Testing six moments of three qubits

X, Y, Z are Pauli matrices. Does any state have these means?
  (a) ⟨X₁⟩ = −0.4, ⟨Z₁X₂⟩ = −0.6, ⟨Z₂X₃⟩ = −0.7, ⟨X₁Z₂X₃⟩ = 1, ⟨Y₁Y₂X₃⟩ = −0.2, ⟨Z₁Z₂X₃⟩ = −0.3
  (b) ⟨X₁⟩ = −0.7, ⟨Z₁X₂⟩ = 0.4, ⟨Z₂X₃⟩ = 0.1, ⟨X₁Z₂X₃⟩ = 0.1, ⟨Y₁Y₂X₃⟩ = 0.3, ⟨Z₁Z₂X₃⟩ = −0.3
  (c) ⟨X₁⟩ = −0.1, ⟨Z₁X₂⟩ = −0.4, ⟨Z₂X₃⟩ = −0.1, ⟨X₁Z₂X₃⟩ = 0.5, ⟨Y₁Y₂X₃⟩ = −0.1, ⟨Z₁Z₂X₃⟩ = 0.1
  (d) ⟨X₁⟩ = −0.8, ⟨Z₁X₂⟩ = −0.2, ⟨Z₂X₃⟩ = 0.8, ⟨X₁Z₂X₃⟩ = −0.8, ⟨Y₁Y₂X₃⟩ = 0, ⟨Z₁Z₂X₃⟩ = 0.4

(a) For A = x₁·Z₁Z₂ + x₂·iY₁Z₂ + x₃·iY₂ + x₄·X₃ + x₅·iY₁X₃ with real x, every state has ⟨A†A⟩ = xᵀMx ≥ 0. Here Mᵢⱼ is the real part of ⟨Oᵢ†Oⱼ⟩, for the operators O in A:
  M₁₁ = 1; M₁₂ = ⟨X₁⟩; M₁₃ = ⟨Z₁X₂⟩; M₁₄ = ⟨Z₁Z₂X₃⟩; M₁₅ = ⟨X₁Z₂X₃⟩
  M₂₂ = 1; M₂₃ = 0; M₂₄ = 0; M₂₅ = ⟨Z₂X₃⟩
  M₃₃ = 1; M₃₄ = 0; M₃₅ = ⟨Y₁Y₂X₃⟩
  M₄₄ = 1; M₄₅ = 0
  M₅₅ = 1
With the given numbers, M = [[1, −0.4, −0.6, −0.3, 1], [−0.4, 1, 0, 0, −0.7], [−0.6, 0, 1, 0, −0.2], [−0.3, 0, 0, 1, 0], [1, −0.7, −0.2, 0, 1]]. No principal 2 × 2 minor is negative. Completing squares,
  10xᵀMx = (1/10)(−3x₁ + 10x₄)² + (2/5)(−3x₁ + 5x₃ − x₅)² + (1/10)(−4x₁ + 10x₂ − 7x₅)² + (3/130)(13x₁ + 20x₅)² − (589/130)x₅².

The squared forms are independent, so a negative coefficient makes xᵀMx negative for some x, and no state has these means. For example, A = 2Z₁Z₂ + iY₂ + X₃ − 2iY₁X₃ demands 10 + 4⟨Z₁X₂⟩ + 4⟨Z₁Z₂X₃⟩ − 8⟨X₁Z₂X₃⟩ − 4⟨Y₁Y₂X₃⟩ ≥ 0, but 10 + 4·(−0.6) + 4·(−0.3) − 8 − 4·(−0.2) = −0.8.

(b) With the given numbers, M = [[1, −0.7, 0.4, −0.3, 0.1], [−0.7, 1, 0, 0, 0.1], [0.4, 0, 1, 0, 0.3], [−0.3, 0, 0, 1, 0], [0.1, 0.1, 0.3, 0, 1]]. Completing squares,
  10xᵀMx = (1/10)(−3x₁ + 10x₄)² + (1/10)(−7x₁ + 10x₂ + x₅)² + (1/10)(4x₁ + 10x₃ + 3x₅)² + (1/36)(x₁ + 18x₅)² + (463/180)x₁².

No square has a negative coefficient, which proves nothing by itself. But the means are those of |↑↑↑⟩ − |↑↑↓⟩ + 2|↑↓↓⟩ + 3|↓↑↓⟩ + |↓↓↑⟩ − 2|↓↓↓⟩ (with Z = 1 on ↑), of squared norm 20.

(c) With the given numbers, M = [[1, −0.1, −0.4, 0.1, 0.5], [−0.1, 1, 0, 0, −0.1], [−0.4, 0, 1, 0, −0.1], [0.1, 0, 0, 1, 0], [0.5, −0.1, −0.1, 0, 1]]. Completing squares,
  10xᵀMx = (1/10)(x₁ + 10x₄)² + (1/10)(−x₁ + 10x₂ − x₅)² + (1/10)(−4x₁ + 10x₃ − x₅)² + (1/820)(82x₁ + 45x₅)² + (6011/820)x₅².

The means pass, and are those of |↑↑↑⟩ − |↑↓↓⟩ + 4|↓↑↓⟩ + |↓↓↑⟩ + |↓↓↓⟩, of squared norm 20.

(d) With the given numbers, M = [[1, −0.8, −0.2, 0.4, −0.8], [−0.8, 1, 0, 0, 0.8], [−0.2, 0, 1, 0, 0], [0.4, 0, 0, 1, 0], [−0.8, 0.8, 0, 0, 1]]. Completing squares,
  5xᵀMx = (1/5)(−x₁ + 5x₃)² + (1/5)(2x₁ + 5x₄)² + 4(x₁ − x₂ − x₅)² + x₂² + x₅².

The means pass, and are those of |↑↑↑⟩ − 3|↑↓↑⟩ + 2|↑↓↓⟩ − |↓↑↑⟩ + |↓↓↑⟩ − 2|↓↓↓⟩, of squared norm 20.